Sturmian bounds for He₈H₈²³⁺ as an 8-pointed star

Nuclei 1–8 (charge 2) are at height z = 0, 0.65 from the z axis, at azimuths 0°, 45°, …, 315°; nuclei 9–16 (charge 1) are at height z = 0, 0.9 from the z axis, at azimuths 22.5°, 67.5°, …, 337.5°. They are held fixed. An electron in ℝ³, at distances r₁, …, r₁₆ from them, has H = −½Δ − 2/r₁ − … − 2/r₈ − 1/r₉ − … − 1/r₁₆ in atomic units. We enclose its ground energy E.

Bounds are rounded outwards (lower ones down, upper ones up), and the ratios Mv/v up for E's lower bound and down for its upper one. Gaps and percentages of −E come from the printed bounds.

The point group D₈h makes the sites within {1–8} and {9–16} equivalent. The table gives the distances Rᵢⱼ, the potential of the other charges Zⱼ, and ⟨H⟩ (rounded up) in each nucleus's own 1s orbital. Distances, overlaps and matrices are shown rounded, but used unrounded.
site | to 1–8 | to 9–16 | Σ Zⱼ/Rᵢⱼ | 1s energy
1 | 0.497 (×2), 0.919 (×2), 1.20 (×2), 1.3 | 0.389 (×2), 0.886 (×2), 1.30 (×2), 1.52 (×2) | 27.5 | −24.7
9 | 0.389 (×2), 0.886 (×2), 1.30 (×2), 1.52 (×2) | 0.689 (×2), 1.27 (×2), 1.66 (×2), 1.8 | 26.7 | −16.7
Site 1 gives E ≤ −24.7, and merging all 24 units of charge gives E ≥ −288.

In the inner product of −½Δ + k²/2, k/rᵢ = Σₙ Pᵢₙ/n, where Pᵢₙ projects on the n² Sturmians of shell n about site i (hydrogen orbitals, all with exponent k). So H ≥ −k²/2 exactly when K = Σ ZᵢPᵢₙ/n is at most k (Birman–Schwinger). Past shell N, replacing 1/n by 1/(N+1) raises K and gives a lower bound on E, while replacing it by 0 gives an upper bound. As Σₙ Pᵢₙ = 1, either leaves a finite matrix.

For N = 1, K ≤ 12 + ½Σ ZᵢPᵢ₁, and that sum's nonzero eigenvalues are those of Mᵢⱼ = S(Rᵢⱼ)Zⱼ, with the overlap S(R) = (1+kR)e^(−kR). For a positive v, the top one lies between the least and greatest (Mv)ᵢ/vᵢ (Collatz–Wielandt). At k = 13.2, S(0.389) = 0.036, S(0.497) = 0.011, S(0.689) = 0.0011 and the rest are under 0.0005. Here are M, with its columns summed over equivalent sites, and a v:
M | 1–8 | 9–16 | v | Mv/v
1 | 2.043 | 0.072 | 1 | 2.116
9 | 0.144 | 1.002 | 1 | 1.147
So K ≤ 12 + 2.116/2 ≤ 13.2, and E ≥ −87.12.
For the upper bound, K ≥ Σ ZᵢPᵢ₁. At k = 4.5, S(0.389) = 0.477, S(0.497) = 0.345, S(0.689) = 0.185, S(0.886) = 0.093, S(0.919) = 0.082, S(1.20) = 0.029, S(1.27) = 0.022, S(1.30) = 0.020, S(1.3) = 0.020, S(1.52) = 0.0084, S(1.66) = 0.0048 and S(1.8) = 0.0028. Here are M, with its columns summed over equivalent sites, and a v:
M | 1–8 | 9–16 | v | Mv/v
1 | 3.864 | 1.197 | 3 | 4.661
9 | 2.393 | 1.426 | 2 | 5.015
So K reaches 4.661 ≥ 4.5, and E ≤ −10.125.

For N = 2, K ≤ 8 + Σ Zᵢ(2Pᵢ₁/3 + Pᵢ₂/6). The ground state is positive, hence symmetric, which leaves 6 functions: the 1s, the 2s and the 2p that points away from the centroid, each summed over equivalent sites and divided by the root of their number. With w = kR, overlaps along a bond are e^(−w) times −2w²/3 (1s, 2s), 1+w−2w²/3+w³/3 (2s, 2s), 2w(1+w)/3 (1s, facing 2p), w(1+w−w²)/3 (2s, facing 2p), 1+w−w³/3 (parallel 2pσ) and 1+w+w²/3 (2pπ). At k = 9.8, let G be the Gram matrix, and d be 9.8 − 8 divided by 2Zᵢ/3 or Zᵢ/6. Then G ≤ diag(d) proves K ≤ k.
G | 1s on 1–8 | 2s on 1–8 | 2p on 1–8 | 1s on 9–16 | 2s on 9–16 | 2p on 9–16 | d
1s on 1–8 | 1.092 | −0.257 | −0.124 | 0.216 | −0.445 | −0.430 | 1.35
2s on 1–8 | −0.257 | 1.495 | 0.216 | −0.445 | 0.665 | 0.471 | 5.4
2p on 1–8 | −0.124 | 0.216 | 1.295 | 0.244 | −0.229 | 0.053 | 5.4
1s on 9–16 | 0.216 | −0.445 | 0.244 | 1.018 | −0.072 | −0.032 | 2.7
2s on 9–16 | −0.445 | 0.665 | −0.229 | −0.072 | 1.192 | 0.080 | 10.8
2p on 9–16 | −0.430 | 0.471 | 0.053 | −0.032 | 0.080 | 1.081 | 10.8
diag(d) − G has the positive pivots 0.258, 3.65, 4.01, 1.38, 8.20 and 8.31, so E ≥ −48.02.

More shells, with k tuned, give these bounds in interval arithmetic. Only functions invariant under D₈h are needed, as the ground state is positive.
N | functions | tail 24/(N+1) | lower | upper | gap/(−E) | time
1 | 2 | 12 | −84.9 | −10.5 | 244% | 40 ms
2 | 6 | 8 | −46.6 | −16.3 | 99% | 40 ms
3 | 14 | 6 | −35.8 | −21.4 | 47% | 40 ms
4 | 26 | 24/5 | −32.2 | −25.6 | 22% | 40 ms
6 | 68 | 24/7 | −30.8 | −29.5 | 4.3% | 50 ms
8 | 140 | 8/3 | −30.57 | −30.34 | 0.75% | 80 ms
12 | 406 | 24/13 | −30.523 | −30.484 | 0.13% | 0.4 s
16 | 888 | 24/17 | −30.516 | −30.499 | 0.056% | 2.0 s
20 | 1650 | 8/7 | −30.5127 | −30.5042 | 0.028% | 7.2 s
From N = 12 to 20 the gap falls like N^−3.0. The upper bound passes site 1's −24.7 by N = 4. An uncertified Ritz calculation in 588 Gaussians gives −30.5066.

A cut only misprices the weight beyond it. Here, uncertified, are the N = 20 trial state's weights ⟨Pᵢₙ⟩ in percent, the Gaussians' ⟨1/rᵢ⟩ = −∂E/∂Zᵢ, and the same derivative of the N = 2 lower bound.
site | n=1 | 2 | 3 | 4 | 5 | 6 | n>6 | ⟨1/rᵢ⟩ | at N=2
1 | 9.1 | 17.0 | 21.1 | 20.7 | 16.5 | 9.7 | 5.9 | 1.59 | 3.58
9 | 2.5 | 10.0 | 17.9 | 19.5 | 18.5 | 15.6 | 16.0 | 1.19 | 3.01
So ⟨−½Δ⟩ ≈ −30.51 + 16×1.59 + 8×1.19 ≈ 4.5. Cutting only some sites from 16 shells to 2 drops the lower bound from −30.52 to −37.83 for {1–8} (24% of −E) and −34.71 for {9–16} (14%).

Taking one nucleus away, with the others fixed, releases its repulsion less the rise in E:
removed | N | new E | repulsion lost | net energy released
1 | 8 | [−28.08, −27.86] | [55.0271, 55.0272] | [52.37, 52.61]
9 | 8 | [−29.48, −29.27] | [26.7387, 26.7388] | [25.49, 25.72]
Losing nucleus 1 provably releases most among these.